Seven strictly correlated electrons in a row of three Gaussian dots

On a continuous line, the density ρ is a sum of normalized peaks, with weights 3 for exp(−0.25x²), 3.1 for exp(−(x − 3)²) and 0.9 for exp(−0.5(x − 6)²). Pairs at distance d repel with w = 1/d. V is the least mean repulsion of any plan, a joint distribution of the seven positions with density ρ.

Bounds on the repulsion are rounded outwards (lower ones down, upper ones up). Gaps come from the printed numbers.

Let N(x) be the mean number to the left of x. For falling, convex w, Seidl's plan is optimal (Colombo, De Pascale and Di Marino): draw t uniformly from (0, 1), and put the electrons where N(x) = t, t + 1, t + 2, t + 3, t + 4, t + 5 and t + 6. It keeps the count in every interval as steady as whole numbers allow. Here the electrons' territories meet at x = −0.61, 0.61, 1.99, 2.72, 3.28 and 4.22.

To bound its energy, cut t into K equal slices. Since w is convex, a pair's mean repulsion in a slice is at least w at its mean distance (Jensen), and at most the chord of w there, drawn across all distances that the positions' ranges allow (w at the least, if they are unbounded). For K = 5, with the chords from unrounded positions:
t | ranges of the positions | mean positions | repulsion ≥ | ≤
0 to 0.2 | −∞ to −2.12, −0.61 to −0.36, 0.61 to 0.88, 1.99 to 2.18, 2.72 to 2.84, 3.28 to 3.40, 4.22 to 4.86 | −2.743, −0.482, 0.740, 2.090, 2.781, 3.341, 4.503 | 11.16 | 11.95
0.2 to 0.4 | −2.12 to −1.57, −0.36 to −0.12, 0.88 to 1.17, 2.18 to 2.34, 2.84 to 2.95, 3.40 to 3.54, 4.86 to 5.57 | −1.82, −0.24, 1.02, 2.26, 2.89, 3.47, 5.23 | 11.19 | 11.57
0.4 to 0.6 | −1.57 to −1.19, −0.12 to 0.12, 1.17 to 1.47, 2.34 to 2.48, 2.95 to 3.05, 3.54 to 3.70, 5.57 to 6.14 | −1.372, 0.000, 1.318, 2.414, 3.000, 3.620, 5.859 | 11.28 | 11.62
0.6 to 0.8 | −1.19 to −0.88, 0.12 to 0.36, 1.47 to 1.76, 2.48 to 2.61, 3.05 to 3.16, 3.70 to 3.91, 6.14 to 6.76 | −1.031, 0.238, 1.617, 2.546, 3.109, 3.801, 6.438 | 11.34 | 11.69
0.8 to 1 | −0.88 to −0.61, 0.36 to 0.61, 1.76 to 1.99, 2.61 to 2.72, 3.16 to 3.28, 3.91 to 4.22, 6.76 to ∞ | −0.743, 0.482, 1.878, 2.667, 3.222, 4.052, 7.340 | 11.18 | 11.75

Averaging over the slices, with the last upper bound standing for V in gap/V:
K | V ≥ | V ≤ | gap/V | time
1 | 10.9 | no bound | – | 0.02 s
2 | 11.1 | 14.6 | 31% | 0.03 s
5 | 11.230 | 11.716 | 4.3% | 0.06 s
20 | 11.252 | 11.289 | 0.33% | 0.2 s
100 | 11.25389 | 11.25640 | 0.022% | 0.9 s
500 | 11.254021 | 11.254275 | 0.0023% | 5 s

The dual certificate is the Kantorovich potential u, whose slope at x is the leftward force from the other electrons when one is at x. With u(−∞) = 0, uncertified and from unrounded positions:
x | ρ | N(x) | the others | u′ | u
−3 | 0.089 | 0.051 | −0.5, 0.7, 2.0, 2.8, 3.3, 4.3 | 0.35 | 1.36
−2 | 0.31 | 0.236 | −0.3, 0.9, 2.2, 2.9, 3.4, 5.0 | 0.62 | 1.84
−1 | 0.66 | 0.719 | 0.3, 1.6, 2.6, 3.1, 3.8, 6.5 | 0.97 | 2.64
0 | 0.85 | 1.500 | −1.4, 1.3, 2.4, 3.0, 3.6, 5.9 | 0.43 | 3.44
1 | 0.69 | 2.288 | −1.8, −0.3, 2.3, 2.9, 3.5, 5.2 | 0.38 | 3.74
2 | 0.95 | 3.008 | −3.9, −0.6, 0.6, 2.7, 3.3, 4.2 | 1.99 | 4.80
3 | 1.8 | 4.500 | −1.4, 0.0, 1.3, 2.4, 3.6, 5.9 | −0.70 | 6.60
4 | 0.71 | 5.870 | −0.8, 0.4, 1.8, 2.6, 3.2, 7.1 | −2.36 | 3.81
5 | 0.25 | 6.235 | −2.0, −0.3, 0.9, 2.2, 2.9, 3.4 | −0.87 | 2.35
6 | 0.36 | 6.550 | −1.3, 0.1, 1.4, 2.4, 3.0, 3.7 | −0.47 | 1.72
7 | 0.22 | 6.857 | −0.8, 0.4, 1.8, 2.6, 3.2, 4.0 | −0.31 | 1.34
8 | 0.049 | 6.980 | −0.6, 0.6, 2.0, 2.7, 3.3, 4.2 | −0.21 | 1.08

Moving the peaks, with their shapes fixed (K = 200):
centres | V ≥ | V ≤
0, 1.5, 3 | 17.5950 | 17.5965
0, 2.25, 4.5 | 13.7922 | 13.7933
0, 4.5, 9 | 8.78971 | 8.79048
0, 6, 12 | 7.80900 | 7.80986